Ground state of 6 logarithmic charges on the interval (−1, 3) beside 3 fixed charges

6 classical unit charges move on the interval (−1, 3), with the pair energy −ln|x − x′|. Each also has the energy U(x) = −2 ln|x + 1| − ln|x| − ln|x − 3|, from a charge 2 fixed at −1, a charge 1 fixed at 0 and a charge 1 fixed at 3. Find the lowest energy E₀, and how many charges lie on each side of 0.

Bounds, including the cost of any other n, are rounded outwards (lower ones down, upper ones up). Gaps come from the printed bounds.

With the order fixed, and the number n of charges left of 0, every term is convex, so the energy lies above its tangent plane and a stationary point is that sector's minimum. Following Stieltjes, let y = Π(x − x_i). The force on x_i from the other mobile charges is y″/(2y′), and must equal U′ = −2/(x + 1) − 1/x − 1/(x − 3). So (x³ − 2x² − 3x)y″ + (8x² − 14x − 6)y′ vanishes at all 6 zeros of y, and is a multiple of y. The leading power fixes the factor as 78x + λ, with λ still free.

Moving 78xy to the left leaves a tridiagonal eigenvalue problem for λ:
1 ↦ −78x
x ↦ −70x² − 14x − 6
x² ↦ −60x³ − 32x² − 18x
x³ ↦ −48x⁴ − 54x³ − 36x²
x⁴ ↦ −34x⁵ − 80x⁴ − 60x³
x⁵ ↦ −18x⁶ − 110x⁵ − 90x⁴
x⁶ ↦ −144x⁶ − 126x⁵
The leading minors of λ minus this matrix, by the three-term recursion, are
λ
λ² + 14λ − 468
λ³ + 46λ² − 1280λ − 14976
λ⁴ + 100λ³ − 956λ² − 114336λ + 202176
λ⁵ + 180λ⁴ + 4164λ³ − 323296λ² − 5258304λ + 59304960
λ⁶ + 290λ⁵ + 20904λ⁴ − 171256λ³ − 37895504λ² − 169240320λ + 5904887040
λ⁷ + 434λ⁶ + 60396λ⁵ + 2430680λ⁴ − 72000320λ³ − 4892957568λ² − 6539885568λ + 715800084480

The last has 7 real roots. Each gives a y with a different n, as isolating its zeros in interval arithmetic shows, so every sector is covered. Σx and E use the unrounded zeros.
λ | Σx | zeros | n | E, at least
−191.89 | −2.661 | −0.868, −0.709, −0.523, −0.336, −0.171, −0.053 | 6 | 25.3185
−136.878 | 0.396 | −0.838, −0.647, −0.432, −0.228, −0.073, 2.613 | 5 | 9.5171
−89.047 | 3.053 | −0.799, −0.566, −0.315, −0.105, 2.104, 2.734 | 4 | −1.7052
−48.54 | 5.303 | −0.745, −0.455, −0.167, 1.578, 2.305, 2.788 | 3 | −9.0112
−15.525 | 7.137 | −0.669, −0.299, 1.073, 1.809, 2.407, 2.818 | 2 | −12.9787
11.017 | 8.612 | −0.555, 0.627, 1.3, 1.936, 2.468, 2.836 | 1 | −14.146443
36.863 | 10.048 | 0.327, 0.862, 1.459, 2.033, 2.516, 2.851 | 0 | −12.7265
Each sector attains its E, so −14.146443 ≤ E₀ ≤ −14.146442, with n = 1. Any other n costs at least 1.1 more. For n = 1, y ≈ x⁶ − 8.612x⁵ + 26.95x⁴ − 34.95x³ + 10.92x² + 11.26x − 6.133.

Cluster bounds, for comparison. Averaging over all subsets of m charges, E is 30/(m(m − 1)) times the mean energy of a subset in the weaker field tU, with t = (m − 1)/5. The same equation gives a subset's minimum. The last column is the gap per pair, relative to the unit coupling.
m | t | best positions | minimum | factor | lower bound | gap
2 | 1/5 | −0.492, 2.608 | −1.48641 | 15 | −22.297 | 54%
3 | 2/5 | −0.524, 1.501, 2.73 | −3.73196 | 5 | −18.660 | 30%
4 | 3/5 | −0.54, 1.018, 2.062, 2.784 | −6.63800 | 5/2 | −16.595 | 16%
5 | 4/5 | −0.549, 0.771, 1.602, 2.322, 2.816 | −10.124003 | 3/2 | −15.187 | 6.9%